Five neutrons in the 0g9/2 shell with a Gaussian force: bounds on the lowest I = 9/2 level

Five neutrons occupy one j = 9/2 orbit, a finite basis of 10 states, as in the simplest model of ⁷³Ni on a ⁶⁸Ni core. In MeV,
H = −2 n₀ − 0.64 n₂ − 0.18 n₄ + 0.02 n₆ + 0.17 n₈,
where n_J counts the pairs of angular momentum J = 0, 2, …, 8. The pair energies come, scaled and rounded, from an attraction ∝ exp(−r²/μ²) in even partial waves, and a repulsion half as strong in odd ones, with μ = 1 in units of the oscillator length. Bound E, the lowest of the three levels with total spin I = 9/2.

After allowing for any numerical error, bounds are rounded outwards (lower ones down, upper ones up), and the certificate's collected terms down. Gaps and percentages come from the printed numbers.

⟨H⟩ depends only on the mean n_J ≥ 0, so minimizing it under any conditions that every state obeys bounds E from below. There are 5·4/2 = 10 pairs, so E ≥ 10·(−2) = −20. Written as a sum over pairs, I² fixes X = 6 n₂ + 20 n₄ + 42 n₆ + 72 n₈ at I(I + 1) + 5·3·j(j + 1) = 99/4 + 1485/4 = 396. These sum rules give −8.065, at n₀ = 9/2 and n₈ = 11/2.

The square of the rank-k multipole operator (k = 2, …, 9) can't be negative. Recoupled into pairs, it is G_k = 5 + 2 Σ R_k(J) n_J ≥ 0, with R_k(J) = −10{9/2 9/2 J; 9/2 9/2 k} (a 6j symbol). With v particles unpaired (the seniority), the quasi-spin Casimir gives n₀ = (5 − v)(7 − v)/20. The levels divide into 1 with v = 1, 1 with v = 3 and 1 with v = 5, so n₀ ≤ 6/5.

Of these 9 inequalities the minimum violates five. Each step imposes the violated one that raises the bound most. Only the closest runners-up are named.
1. Imposing n₀ ≤ 6/5 gives E ≥ −3.820, at n₀ = 6/5, n₂ = 18/5 and n₈ = 26/5. In its place, G₃ (which was −9.4) would give −4.083, G₉ (which was −4.0) would give −4.351 and G₅ (which was −6.6) would give −4.880.
2. G₃ = 5 − (858 n₀ + 299 n₂ − 347 n₄ − 160 n₆ + 420 n₈)/429 is −5 there. Imposing G₃ ≥ 0 gives E ≥ −2.929, at n₀ = 6/5, n₂ = 61/35, n₆ = 143/35 and n₈ = 104/35. In its place, G₉ (which was −1.3) would give −3.210.
Now all 9 hold. For a certificate, subtract the conditions with rounded multipliers, collect terms, and give all 10 pairs the lowest coefficient:
H ≥ H − 1.049 (6/5 − n₀) − 0.1783 G₃ − 0.01303 (X − 396)
≥ 3.00958 − 0.59440 n₀ − 0.59392 n₂ − 0.58482 n₄ − 0.59376 n₆ − 0.59361 n₈
≥ 3.00958 − 10·0.59440 ≥ −2.935. The unrounded certificate, which isn't printed, proves the stronger −2.929.
Leaving out one group at a time, the linear program falls to −3.820 without the odd-rank G_k and to −3.358 without seniority, and can spare the even-rank G_k.

Trial states in this sector bound E from above. The one of seniority 1, with n_J ≈ 1.20, 1.00, 1.80, 2.60, 3.40, gives E ≤ −2.733. One of greatest G₂, with n_J ≈ 1.12, 0.85, 2.52, 1.87, 3.64, gives E ≤ −2.576. The best I = 9/2 vector in 14 determinants (7 ms), with n_J ≈ 1.20, 1.00, 1.79, 2.62, 3.39, gives E ≤ −2.734. The best vector's excess of 0.201 MeV over −2.935 comes from the certificate's terms (multiplier times value in the unrounded state), led by 0.1783·1.00 for G₃ (89%) and 0.00958·1.79 for n₄ (9%).

For O of the form a†a†a† (T1) or a†a†a (T2), the three-body terms of O†O + OO† ≥ 0 cancel, which leaves 22 matrix conditions on the n_J, of size ≤ 5. Step 2 violates 13, above all T1 at rank 3/2. That one implies −49 n₀ − 49 n₂ + 193 n₄ + 13 n₆ − 49 n₈ ≥ 0, where step 2 has −237, and this cut alone gives −2.916. With all 22, a minimum (uncertified) has n_J ≈ 1.20, 1.28, 1.58, 2.37, 3.57.
conditions | E ≥ | gap | time
sum rules | −8.065 | 278% | <1 ms
linear program | −2.929 | 10% | <1 ms
+ T1 | −2.916 | 9.5% | 20 ms
+ T2 | −2.848 | 5.9% | 40 ms
Gaps to the upper bound are shares of the 1.918 MeV of binding below −0.816, the mean energy of all states. So −2.848 ≤ E ≤ −2.734 MeV, with the lower bound from the T2 row, whose own certificate isn't printed.

Adding ⟨H⟩ ≤ −2.73 and extremizing each n_J encloses its mean in the true lowest state.
J | linear program | + T1, T2
0 | 1.01 to 1.20 | 1.09 to 1.20
2 | 0.61 to 2.05 | 0.84 to 1.43
4 | 0.00 to 3.79 | 1.16 to 2.60
6 | 0.00 to 5.00 | 1.57 to 3.46
8 | 2.47 to 4.54 | 3.06 to 3.81
An average state has n₀ = 2/9, so the lowest one has at least 4.9 times as many J = 0 pairs.